Positive kernels for the spin-1 chain with Ising couplings 1/r³, short-range XX bonds and short-range Ising bonds

Each site n ∈ ℤ has a spin Sₙ of length 1 (ħ = 1), and

H = Σₙ Σᵣ J(r) SᶻₙSᶻₙ₊ᵣ + Σₙ [2 (SˣₙSˣₙ₊₁ + SʸₙSʸₙ₊₁) − 1.5 SᶻₙSᶻₙ₊₁],

with J(r) = 1/r³ for every r ≥ 1. Bound the ground-state energy per site, e, with no cut-off on the range.

Bounds are rounded outwards (lower ones down, upper ones up), and each term of a lower bound is rounded down. Gaps and percentages come from the printed numbers.

For a block of ℓ adjacent spins with total spin T, let Q(ℓ) = (Tᶻ)² ≥ 0. Summed over positions, it holds each pair at distance r < ℓ with weight 2(ℓ − r), and each (Sᶻₙ)² with weight ℓ. Since J = 1, 1/8, 1/27, 1/64, 1/125, 1/216, … is convex, the numbers a(ℓ) = [J(ℓ − 1) − 2J(ℓ) + J(ℓ + 1)]/2 are positive: a(4) ≈ 0.00689, a(5) ≈ 0.00213, a(6) ≈ 0.000828, a(7) ≈ 0.000376, …. Per site, the sum of a(ℓ)Q(ℓ) over ℓ ≥ 4 is ½G(0) (Sᶻₙ)² + Σᵣ G(r) SᶻₙSᶻₙ₊ᵣ, where G equals J for r ≥ 3 and continues inwards along a straight line, G(2) = 101/1728, G(1) = 23/288 and G(0) = 175/1728. G is called a positive kernel because this operator is nonnegative.

Taking that operator out of H leaves J − G = 265/288 at r = 1 and 115/1728 at r = 2, the short-range terms, and the self-energy −(175/3456) (Sᶻₙ)². This is the sum of the translates of

K = −(167/576) (Sᶻ₁Sᶻ₂ + Sᶻ₂Sᶻ₃) + (115/1728) Sᶻ₁Sᶻ₃ + Sˣ₁Sˣ₂ + Sʸ₁Sʸ₂ + Sˣ₂Sˣ₃ + Sʸ₂Sʸ₃ − (175/10368) [(Sᶻ₁)² + (Sᶻ₂)² + (Sᶻ₃)²],

and so at least K's lowest level per site. The sectors of K begin at −2.34292 for total Sᶻ = 0 (7 states), −2.163 for ±1 (6), −1.571 for ±2 (3) and −1949/3456 ≈ −0.564 for ±3 (1). So e ≥ −2.343.

A matrix-product state of bond dimension 24, with blocks of over 49 spins bounded piecewise by Cauchy–Schwarz, gives e ≤ −2.156. It has ⟨Q(4)⟩ = 0.82, ⟨Q(5)⟩ = 0.87, ⟨Q(6)⟩ = 0.91, ⟨Q(7)⟩ = 0.95 and ⟨Q(12)⟩ = 1.08. Its Σ a(ℓ)⟨Q(ℓ)⟩ over 4 ≤ ℓ ≤ 49 is 0.0091, which is 5% of the gap from −2.156 down to −2.343.

Using only blocks with ℓ ≥ 6 gives G(0), …, G(4) ≈ 0.0249, 0.0215, 0.0181, 0.0147, 0.01137, so J − G ≈ 0.9785, 0.1069, 0.0223, 0.0043. Sharing each remaining term unevenly among its copies on five spins gives

K = −0.35 Sᶻ₁Sᶻ₂ + 0.05 Sᶻ₂Sᶻ₃ + 0.1785 Sᶻ₃Sᶻ₄ − 0.4 Sᶻ₄Sᶻ₅ − 0.05 Sᶻ₁Sᶻ₃ + 0.2069 Sᶻ₂Sᶻ₄ − 0.05 Sᶻ₃Sᶻ₅ + 0.0223 Sᶻ₂Sᶻ₅ + 0.0043 Sᶻ₁Sᶻ₅ + 0.55 (Sˣ₁Sˣ₂ + Sʸ₁Sʸ₂) + 0.5 (Sˣ₂Sˣ₃ + Sʸ₂Sʸ₃) + 0.35 (Sˣ₃Sˣ₄ + Sʸ₃Sʸ₄) + 0.6 (Sˣ₄Sˣ₅ + Sʸ₄Sʸ₅) − 0.1 (Sᶻ₁)² + 0.05 (Sᶻ₂)² + 0.0876 (Sᶻ₃)² + 0.1 (Sᶻ₄)² − 0.15 (Sᶻ₅)².

The lowest sectors of K begin at −2.2216 for total Sᶻ = 0, −2.183 for ±1, −2.051 for ±2 and −1.771 for ±3. So e ≥ −2.2216 − 0.0002 (rounding of the couplings) = −2.2218.

Below, couplings that fit in a cluster are bounded by minimizing over density matrices with equal left and right marginals. The longer ones are each set to their least value, −J(r), or absorbed in a kernel that equals J at those distances. It is the straight line, or an optimized one that may hold any squares of weighted sums of 25 adjacent spins. A gap is the distance to −2.156 as a fraction of |e| ≈ 2.156.

spins | ΣJ beyond the cluster | bond by bond | gap | straight line | gap | optimized | gap | its time
3 | 0.077 | −2.423 | 12% | −2.338 | 8.4% | −2.333 | 8.2% | 0.1 s
4 | 0.040 | −2.303 | 6.8% | −2.259 | 4.8% | −2.257 | 4.7% | 0.2 s
5 | 0.024 | −2.248 | 4.3% | −2.221 | 3.0% | −2.221 | 3.0% | 0.5 s

Altogether −2.221 ≤ e ≤ −2.156. The lower bound comes from the table's optimized entry for five spins, by a separate certificate that is not printed. On five spins the optimized kernel leaves a gap of 0.065, 1.4 times smaller than the 0.092 from bounding far bonds one by one. The kernels there, and the uncertified means of SᶻₙSᶻₙ₊ᵣ, are:

r | J | straight-line G | optimized G | mean with the optimized G | in the trial state
0 | – | 0.0249 | 0.0358 | – | –
1 | 1.0 | 0.0215 | 0.0334 | −0.167 | −0.145
2 | 0.13 | 0.0181 | 0.0276 | −0.065 | −0.042
3 | 0.037 | 0.0147 | 0.0206 | −0.065 | −0.015
4 | 0.016 | 0.0114 | 0.0136 | −0.167 | −0.007